Proving Temple's hypothesis for ¹Σg⁺, ³Σu⁺ and ¹Σu⁺ in two electrons on six charges 2/3 (line, R = 2.5 bohr)

Two electrons move in the continuum around fixed point charges: X(1), X(2), X(3), X(4), X(5) and X(6) lie on a line in that order, with spacing R, where R = 2.5. In atomic units Ĥ = h₁ + h₂ + 1/r₁₂, with h = −∇²/2 − (2/3)/r_X(1) − (2/3)/r_X(2) − (2/3)/r_X(3) − (2/3)/r_X(4) − (2/3)/r_X(5) − (2/3)/r_X(6). Energies omit the Coulomb energy among the centres, 5·(4/9)/2.5 + 4·(4/9)/5 + 3·(4/9)/7.5 + 2·(4/9)/10 + (4/9)/12.5 ≈ 1.547. The point group is D∞h, of whose rotations about the z axis only multiples of 45° are used to sort the states. In each of the sectors ¹Σg⁺ (totally symmetric), ³Σu⁺ (transforming like z) and ¹Σu⁺, the levels are E₀ ≤ E₁ ≤ …, with each multiplet counted once. How much repulsion must a bound on E₁ keep for Temple's inequality to bound E₀?

Bounds are rounded outwards (lower ones and ρ down, upper ones up). Gaps and widths come from the printed numbers, and the gaps are rounded up.

For a normalized ψ of K symmetrized correlated Gaussians, λ = ⟨Ĥ⟩ is an upper bound and r = (Ĥ − λ)ψ is the residual. If λ < ρ ≤ E₁, then (Ĥ − E₀)(Ĥ − ρ) ≥ 0, which gives Temple's E₀ ≥ λ − ‖r‖²/(ρ − λ). Even with half its kinetic energy, h is certified to stay above −1.61. So with T the electrons' kinetic energy and any s > 0, Ĥ + c ≥ (T + s)/2 for c = 3.22 + s/2. Dividing the product by Ĥ + c discounts the residual's short wavelengths, and gives the weighted bound E₀ ≥ λ − μ(ρ + c)/(ρ − λ) for a certified μ ≥ 2⟨r|(T + s)⁻¹|r⟩. Both norms are rounded up far enough to cover the rounding of λ.

The states of h below −0.382 are counted by the eigenvalues above 1 of its Birman–Schwinger kernel. Expanding that in 1224 Sturmians, with a bound on the rest, shows that eigenvalue number 24 is at most 0.995, so there are only 23: 5×σg + 4×σu + 3×πu + 2×πg + δg + δu. Gaussian orbitals |i⟩ approximate those, and σu + σg more allow for correlation. Bounds on their residuals prove h ≥ Σ eᵢ|i⟩⟨i| − 0.382(1 − P), where P projects on all 25. These are the main ones used below, with their radius about the centre of charge, their mean inverse distance from each kind of centre (which shows where they sit) and their e:

orbital | √⟨r²⟩ | ⟨1/r_X(1)⟩ | ⟨1/r_X(2)⟩ | ⟨1/r_X(3)⟩ | e
1σg | 2.59 | 0.18 | 0.34 | 0.58 | −1.1502
1σu | 3.87 | 0.24 | 0.44 | 0.38 | −1.0445
2σg | 4.62 | 0.30 | 0.39 | 0.33 | −0.9250
2σu | 5.12 | 0.35 | 0.28 | 0.36 | −0.7922
1πu | 3.7 | 0.16 | 0.24 | 0.32 | −0.6965
3σg | 5.9 | 0.36 | 0.31 | 0.25 | −0.6449
1πg | 4.9 | 0.19 | 0.25 | 0.24 | −0.6012
4σg | 4.8 | 0.15 | 0.20 | 0.27 | −0.5727

Without repulsion a configuration has its bare energy, the sum of its e. A state with an electron outside P is only known to lie above −1.1502 − 0.382 = −1.5322, a ceiling on every bound from these orbitals. Bazley's projection restores part of the repulsion: by Cauchy–Schwarz, 1/r₁₂ is at least the operator that is (Q r₁₂ Q)⁻¹ on a set Q of configurations and 0 elsewhere, so that replacement lowers every level. A bound is set either by an eigenvalue of the matrix inside Q or by something left outside. Q starts from the lowest two configurations. Each later step adds the lowest one outside if that holds the bound down, and otherwise the one that gains most at that step. The first few give a certificate: with their bare energies D on a diagonal and a rounded matrix M ≥ Q r₁₂ Q, completing squares in D + M⁻¹ − x leaves as many negative ones as there are eigenvalues below x. That is done with the exact M⁻¹ and shown rounded, without terms under 0.0005, and rounding M and x can leave it a little below the table's row for the same configurations. The conclusions use each table's last row, and not these short certificates. Each table also shows how far below λ the two bounds on E₀ fall with that ρ, rounded up.

¹Σg⁺ has 6·7/2 (σg⊗σg) + 5·6/2 (σu⊗σu) + 3·4/2 (πu⊗πu) + 2·3/2 (πg⊗πg) + 1·2/2 (δg⊗δg) + 1·2/2 (δu⊗δu) = 47 configurations. With K = 256 (66 s), λ = −2.0083257, ‖r‖² = 0.00423, s = 0.5, c = 3.47 and μ = 3.52×10⁻⁶.

added to Q | its bare energy | ρ set by | ρ | ρ − λ | Temple gap | weighted gap
nothing |  | (1σu)² | −2.089 | −0.0806743 | no bound | no bound
(1σg)² | −1.1502 − 1.1502 = −2.3004 | 1σg 2σg | −2.076 | −0.0676743 | no bound | no bound
(1σu)² | −1.0445 − 1.0445 = −2.0890 | Q's matrix | −2.008 | 0.0003257 | 13.0 | 0.0158006
1σg 2σg | −1.1502 − 0.9250 = −2.0752 | (2σg)² | −1.850 | 0.1583257 | 0.0268 | 0.0000361
(2σg)² | −0.9250 − 0.9250 = −1.8500 | Q's matrix | −1.849 | 0.1593257 | 0.0266 | 0.0000359
1σg 4σg | −1.1502 − 0.5727 = −1.7229 | Q's matrix | −1.848 | 0.1603257 | 0.0264 | 0.0000357
(1πu)² | −0.6965 − 0.6965 = −1.3930 | Q's matrix | −1.846 | 0.1623257 | 0.0261 | 0.0000353
all 47 |  | Q's matrix | −1.842 | 0.1663257 | 0.0255 | 0.0000345

In this order it takes two configurations to lift ρ above λ. For the first three, with x = −1.85:

rows of M | rows of M⁻¹, to four decimals | diagonal of D + M⁻¹ − x
3.28  −1.05  1.02 | 0.3403  0.0559  −0.0562 | −0.1101
−1.05  4.77  −1.61 | 0.0559  0.2471  0.0746 | 0.0081
1.02  −1.61  4.57 | −0.0562  0.0746  0.2576 | 0.0324

The quadratic form is about −0.110(v₁ − 0.508v₂ + 0.511v₃)² + 0.0612(v₃ + 0.752v₂)² + 0.0019v₂². Outside Q nothing is below (2σg)² at −1.8500, so E₁ ≥ −1.85.

³Σu⁺ has 6·5 (σg⊗σu) + 3·2 (πu⊗πg) + 1·1 (δg⊗δu) = 37 configurations. With K = 256 (65 s), λ = −1.9957314, ‖r‖² = 0.00379, s = 0.5, c = 3.47 and μ = 2.09×10⁻⁶.

added to Q | its bare energy | ρ set by | ρ | ρ − λ | Temple gap | weighted gap
nothing |  | 1σu 2σg | −1.970 | 0.0257314 | 0.148 | 0.0001219
1σg 1σu | −1.1502 − 1.0445 = −2.1947 | 1σu 2σg | −1.970 | 0.0257314 | 0.148 | 0.0001219
1σu 2σg | −1.0445 − 0.9250 = −1.9695 | 1σg 2σu | −1.943 | 0.0527314 | 0.0719 | 0.0000606
1σg 2σu | −1.1502 − 0.7922 = −1.9424 | Q's matrix | −1.798 | 0.1977314 | 0.0192 | 0.0000177
2σg 2σu | −0.9250 − 0.7922 = −1.7172 | Q's matrix | −1.792 | 0.2037314 | 0.0187 | 0.0000173
1σu 3σg | −1.0445 − 0.6449 = −1.6894 | Q's matrix | −1.790 | 0.2057314 | 0.0185 | 0.0000171
2σu 3σg | −0.7922 − 0.6449 = −1.4371 | Q's matrix | −1.789 | 0.2067314 | 0.0184 | 0.0000170
all 37 |  | Q's matrix | −1.787 | 0.2087314 | 0.0182 | 0.0000169

Dropping the repulsion already gives ρ > λ. For the first three, with x = −1.799:

rows of M | rows of M⁻¹, to four decimals | diagonal of D + M⁻¹ − x
5.25  −1.58  0.86 | 0.2085  0.0459  −0.0257 | −0.1872
−1.58  6.64  −0.97 | 0.0459  0.1649  0.0230 | −0.0056
0.86  −0.97  5.24 | −0.0257  0.0230  0.1993 | 0.0559

The quadratic form is about −0.187(v₁ − 0.245v₂ + 0.137v₃)² + 0.0595(v₃ + 0.281v₂)² + 0.0009v₂². Outside Q nothing is below 2σg 2σu at −1.7172, so E₁ ≥ −1.799, against the table's −1.798.

¹Σu⁺ has 6·5 (σg⊗σu) + 3·2 (πu⊗πg) + 1·1 (δg⊗δu) = 37 configurations. With K = 256 (64 s), λ = −1.8832591, ‖r‖² = 0.00555, s = 0.5, c = 3.47 and μ = 5.57×10⁻⁶.

added to Q | its bare energy | ρ set by | ρ | ρ − λ | Temple gap | weighted gap
nothing |  | 1σu 2σg | −1.970 | −0.0867409 | no bound | no bound
1σg 1σu | −1.1502 − 1.0445 = −2.1947 | 1σg 2σu | −1.943 | −0.0597409 | no bound | no bound
1σu 2σg | −1.0445 − 0.9250 = −1.9695 | Q's matrix | −1.883 | 0.0002591 | 21.5 | 0.0341166
1σg 2σu | −1.1502 − 0.7922 = −1.9424 | Q's matrix | −1.718 | 0.1652591 | 0.0336 | 0.0000591
1σu 3σg | −1.0445 − 0.6449 = −1.6894 | 2σg 2σu | −1.718 | 0.1652591 | 0.0336 | 0.0000591
2σg 2σu | −0.9250 − 0.7922 = −1.7172 | Q's matrix | −1.715 | 0.1682591 | 0.0330 | 0.0000581
1πu 1πg | −0.6965 − 0.6012 = −1.2977 | Q's matrix | −1.714 | 0.1692591 | 0.0328 | 0.0000578
all 37 |  | Q's matrix | −1.709 | 0.1742591 | 0.0319 | 0.0000563

In this order it takes two configurations to lift ρ above λ. For the first three, with x = −1.72:

rows of M | rows of M⁻¹, to four decimals | diagonal of D + M⁻¹ − x
3.15  −0.70  1.15 | 0.3513  0.0387  −0.0691 | −0.1234
−0.70  3.85  −1.40 | 0.0387  0.2931  0.0723 | 0.0436
1.15  −1.40  5.06 | −0.0691  0.0723  0.2333 | 0.0109

The quadratic form is about −0.123(v₁ − 0.314v₂ + 0.560v₃)² + 0.0557(v₂ + 0.908v₃)² + 0.0037v₃². Outside Q nothing is below 2σg 2σu at −1.7172, so E₁ ≥ −1.72, against the table's −1.718.

Below, E₀ is enclosed by λ and the smallest gap. Separate Ritz calculations bound E₁ from above. The width of E₀'s enclosure is given relative to the ionization energy (the ion's ground energy, from a separate trial function, less this level's upper bound: −1.149 + 2.008 = 0.859 for ¹Σg⁺, −1.149 + 1.995 = 0.846 for ³Σu⁺, −1.149 + 1.883 = 0.734 for ¹Σu⁺).

sector | leading configurations of E₀ → E₁ (uncertified) | E₀ | width | E₁ | E₁ − E₀
¹Σg⁺ | (1σg)² (59%) → (1σu)² (28%) | [−2.0083602, −2.0083257] | 0.0040% | [−1.842, −1.826] | [0.166, 0.183]
³Σu⁺ | 1σg 1σu (91%) → 1σu 2σg (78%) | [−1.9957483, −1.9957314] | 0.0020% | [−1.787, −1.782] | [0.208, 0.214]
¹Σu⁺ | 1σg 1σu (63%) → 1σu 2σg (26%) | [−1.8833154, −1.8832591] | 0.0077% | [−1.709, −1.690] | [0.174, 0.194]

The lowest triplet is ³Σu⁺, as the same methods give ³Σg⁺ ≥ −1.8688, ³Πu ≥ −1.6195, ³Πg ≥ −1.5727 and at least −1.5322 in every other sector.